Ground-state positivity for five Pauli strings on three qubits

Each site has a spin ½ with Pauli matrices X, Y, Z, and a string is a product of these. Without a trial state, bound ⟨O⟩ from below in every ground state, for
  (a) H = −3X₂ − 2Y₁X₂ − 3Z₁X₃ + X₁Z₃ + X₂Y₃
    O = −X₂Y₃
  (b) H = −4X₂ − 4Y₁X₂ + 2Z₁X₃ + 4X₁Z₃ − X₂Y₃
    O = −X₁Z₃
  (c) H = −X₂ + 2Y₁X₂ + 2Z₁X₃ − 2X₁Z₃ − X₂Y₃
    O = X₁Z₃

Lower bounds are rounded down. Percentages come from the rounded numbers as printed.

(a) No operator A can lower a ground state's energy E₀, so ⟨A†[H, A]⟩ = ⟨A†(H − E₀)A⟩ ≥ 0. Write Re for the Hermitian part. A commutator with H has mean 0 in any eigenstate. Take
  A₁ = 10X₃ + 10iX₂Z₃ + 3Y₁X₂X₃ − 8iX₁Y₃
    [H, A₁] = −6iY₁Z₃ − 36X₃ − 28Z₁X₂Y₃ + 18iX₁X₂ + 20iX₁Y₃ − 20iX₂Z₃
    Re(A₁†[H, A₁]) = −720 − 392Y₁X₂ − 120Y₁Y₃ + 286Z₁X₃ − 224X₁Z₃ − 722X₂Y₃
  i[H, Z₁X₂Z₃]/2 = 2X₁Z₃ − 3X₂Y₃ + Y₁X₂ − Z₁X₃, whose mean is 0
  i[H, X₁X₂X₃]/2 = −2Z₁X₃ + 3Y₁X₂ − X₂Y₃ + X₁Z₃, whose mean is 0
Let W = Re(A₁†[H, A₁]) + 40(i[H, Z₁X₂Z₃]/2) + 118(i[H, X₁X₂X₃]/2), and compare it with O term by term:
operator | coefficient in W | in 960·O
X₂Y₃ | −722 + 40·(−3) + 118·(−1) = −960 | −960
Y₁X₂ | −392 + 40 + 118·3 = 2 | 0
Y₁Y₃ | −120 | 0
Z₁X₃ | 286 + 40·(−1) + 118·(−2) = 10 | 0
X₁Z₃ | −224 + 40·2 + 118 = −26 | 0
1 | −720 | 0
So 960·O = W + 720 − 2Y₁X₂ + 120Y₁Y₃ − 10Z₁X₃ + 26X₁Z₃. As ⟨W⟩ ≥ 0 and no string's mean exceeds 1 in size, ⟨O⟩ ≥ (720 − 2 − 120 − 10 − 26)/960 = 281/480 ≥ 0.5854.

Numerically (uncertified) the mean is 0.600, of which the bound proves 98%.

(b) Take
  A₁ = 7X₃ − 7iX₁Y₃ − Z₁ − 5iX₂Z₃
    [H, A₁] = 36Z₁X₂Y₃ + 8iX₁X₂ + 8iY₁Z₃ − 66X₃ + 56iX₁Y₃ + 14iX₂Z₃
    Re(A₁†[H, A₁]) = −924 + 220Y₁X₂ + 112Y₁Y₃ + 302Z₁X₃ − 902X₁Z₃ + 336X₂Y₃
  i[H, Z₁X₂Z₃]/2 = 4X₁Z₃ + 2X₂Y₃ + 4Y₁X₂ + Z₁X₃, whose mean is 0
  i[H, X₁X₂X₃]/2 = −4Z₁X₃ − 2Y₁X₂ − 4X₂Y₃ − X₁Z₃, whose mean is 0
Let W = Re(A₁†[H, A₁]) − 18(i[H, Z₁X₂Z₃]/2) + 74(i[H, X₁X₂X₃]/2):
operator | in W | in 1048·O
X₁Z₃ | −902 − 18·4 + 74·(−1) = −1048 | −1048
Y₁X₂ | 220 − 18·4 + 74·(−2) = 0 | 0
Y₁Y₃ | 112 | 0
Z₁X₃ | 302 − 18 + 74·(−4) = −12 | 0
X₂Y₃ | 336 − 18·2 + 74·(−4) = 4 | 0
1 | −924 | 0
So 1048·O = W + 924 − 112Y₁Y₃ + 12Z₁X₃ − 4X₂Y₃. Thus ⟨O⟩ ≥ (924 − 112 − 12 − 4)/1048 = 199/262 ≥ 0.7595.

Numerically the mean is 0.768, of which the bound proves 99%.

(c) Take
  A₁ = 8Z₁ − 7iY₁Z₃ − 5iX₁X₂
    [H, A₁] = 32iX₁X₂ − 48Z₁ + 6Y₁X₂X₃ + 32iY₁Z₃
    Re(A₁†[H, A₁]) = −768 − 496Y₁X₂ − 30Z₁X₃ + 592X₁Z₃ − 42X₂Y₃
  A₂ = Y₁X₂X₃ + iX₂Z₃
    [H, A₂] = 2X₃ + 2iY₁Z₃ − 4iX₁X₂ + 4Z₁X₂Y₃
    Re(A₂†[H, A₂]) = 4Y₁X₂ + 4X₂Y₃ − 8Z₁X₃ − 8X₁Z₃
  i[H, Z₁X₂Z₃]/2 = −2X₁Z₃ + 2X₂Y₃ − 2Y₁X₂ + Z₁X₃, whose mean is 0
  i[H, X₁X₂X₃]/2 = 2Z₁X₃ − 2Y₁X₂ + 2X₂Y₃ − X₁Z₃, whose mean is 0
Let W = Re(A₁†[H, A₁]) + 67Re(A₂†[H, A₂]) − 792(i[H, Z₁X₂Z₃]/2) + 679(i[H, X₁X₂X₃]/2):
operator | in W | in 961·O
X₁Z₃ | 592 + 67·(−8) − 792·(−2) + 679·(−1) = 961 | 961
Y₁X₂ | −496 + 67·4 − 792·(−2) + 679·(−2) = −2 | 0
Z₁X₃ | −30 + 67·(−8) − 792 + 679·2 = 0 | 0
X₂Y₃ | −42 + 67·4 − 792·2 + 679·2 = 0 | 0
1 | −768 | 0
So 961·O = W + 768 + 2Y₁X₂. Thus ⟨O⟩ ≥ (768 − 2)/961 = 766/961 ≥ 0.7970.

Numerically the mean is 0.800, of which the bound proves over 99%.